Seven quantum particles joined as a network of 10 bonds: bounds from springs

Seven distinguishable particles of mass 1 move in the three-dimensional continuum at zero total momentum. They are bonded along 12, 14, 15, 16, 17, 23, 26, 34, 36, 45, and H = Σpᵢ²/2mᵢ + Σ_bonds v(r), with ħ = 1. Bound the ground-state energy E for v = −1/r and v = r^(3/2).

Bounds are rounded outwards (lower ones down, upper ones up), and the constants in their formulas in the safe direction; error margins can move even an exact value by one in its last digit. Percentages come from the printed numbers.

If the kinetic energy is at least Σap², with each p conjugate to its bond, then E is at least the sum of the lowest levels e(a) of ap² + v. The naive split divides each particle's 1/2m equally among its bonds. Any springs kr²/2 on the bonds give a split that wastes nothing: if their ground state has ⟨r²⟩ = (3/2)D on a bond, then a = kD²/2 and p = Σₗ⟨rₗ·r⟩pₗ/⟨r²⟩ (optimized Hall–Post). In the tables D, a and e are rounded down in turn, and sums count each bond of a row. For k = 1 the normal modes' z = ω² solve (z − 4)(z⁵ − 16z⁴ + 93z³ − 242z² + 277z − 112) = 0, and are 0.938, 1.45, 3.08, 4, 4.24, 6.29, so Σω = ΣD ≈ 10.5.
bonds | naive a | D | a
12, 16 | 1/10 + 1/6 = 4/15 | 0.979351 | 0.479564
14 | 1/10 + 1/6 = 4/15 | 0.963225 | 0.463901
15 | 1/10 + 1/4 = 7/20 | 1.060517 | 0.562348
17 | 1/10 + 1/2 = 3/5 | 1.287006 | 0.828192
23, 36 | 1/6 + 1/6 = 1/3 | 1.022629 | 0.522885
26 | 1/6 + 1/6 = 1/3 | 0.999999 | 0.499999
34 | 1/6 + 1/6 = 1/3 | 1.078676 | 0.581770
45 | 1/6 + 1/4 = 5/12 | 1.102629 | 0.607895

For v = −1/r, scaling gives e(a) = −0.25/a. The best springs obey k ∝ 1/D^(3/2), solved by iteration (0.05 s) and rounded.
bond | naive e | e at k = 1 | tuned k | D | a | e
12 (×2) | −0.9375 | −0.5214 | 1 | 1.0060 | 0.5060 | −0.4941
14 | −0.9375 | −0.5390 | 0.95 | 1.0406 | 0.5143 | −0.4861
15 | −0.7143 | −0.4446 | 0.75 | 1.2170 | 0.5554 | −0.4502
17 | −0.4167 | −0.3019 | 0.3 | 2.2453 | 0.7562 | −0.3307
23 (×2) | −0.7500 | −0.4782 | 0.92 | 1.0651 | 0.5218 | −0.4792
26 | −0.7500 | −0.5001 | 0.99 | 1.0127 | 0.5076 | −0.4926
34 | −0.7500 | −0.4298 | 0.78 | 1.1849 | 0.5475 | −0.4567
45 | −0.6000 | −0.4113 | 0.7 | 1.2780 | 0.5716 | −0.4374
Summing over bonds gives E ≥ −7.5435 (naive), −4.6259 (k = 1) and −4.6003 (tuned k). Parabolas α + 0.0846 kr²/2 that touch v lie above it, so envelope theory gives Σα + (3/2)Σω ≤ −6.1313 + 14.0530 × √0.0846, and E ≤ −2.0438. A Gaussian with variances sD has ⟨H⟩ ≤ 3.5133/s − 7.4065/√s, so E ≤ −3.9034 at s = 0.9. Write it as exp(−ρ²/4s). Any function of this hyperradius ρ sees at most −0.78074∇² − 30.092/ρ in 18 dimensions, the operator that reproduces those terms, so E ≤ −4.0132.
Thus −4.6003 ≤ E ≤ −4.0132. Relative to the best upper bound, the three splits fall short by 88%, 15% and 15%, and the envelope misses by 49%. Tuning the springs closes 4% of the gap left at k = 1.

For v = r^(3/2), scaling gives e(a) ≥ 2.70809 a^(3/7). The best springs obey k ∝ 1/D^(1/4), solved by iteration (0.07 s) and rounded.
bond | naive e | e at k = 1 | tuned k | D | a | e
12 (×2) | 1.536 | 1.976437 | 1 | 0.982603 | 0.482754 | 1.982061
14 | 1.536 | 1.948509 | 1 | 0.970374 | 0.470812 | 1.960897
15 | 1.726 | 2.116033 | 0.97 | 1.075920 | 0.561437 | 2.114563
17 | 2.175 | 2.497907 | 0.92 | 1.337768 | 0.823226 | 2.491477
23 (×2) | 1.691 | 2.051067 | 0.99 | 1.028170 | 0.523281 | 2.051733
26 | 1.691 | 2.012101 | 0.99 | 1.003771 | 0.498740 | 2.009928
34 | 1.691 | 2.147050 | 0.97 | 1.090894 | 0.577174 | 2.139764
45 | 1.860 | 2.187853 | 0.96 | 1.120939 | 0.603122 | 2.180474
Summing over bonds gives E ≥ 17.133 (naive), 20.964461 (k = 1) and 20.964691 (tuned k). Parabolas α + 1.43 kr²/2 that touch v lie above it, so envelope theory gives Σα + (3/2)Σω ≤ 3.087 + 15.561 × √1.43, and E ≤ 21.696. A Gaussian with variances sD has ⟨H⟩ ≤ 3.89016/s + 22.4764 s^(3/4), so E ≤ 20.982 at s = 0.433. Functions of its hyperradius see at most −0.864480∇² + 2.59868 ρ^(3/2) in 18 dimensions, so E ≤ 20.978.
Thus 20.964691 ≤ E ≤ 20.978. Relative to the best upper bound, the three splits fall short by 18%, 0.065% and 0.063%, and the envelope misses by 3.4%. Tuning the springs closes 2% of the gap left at k = 1.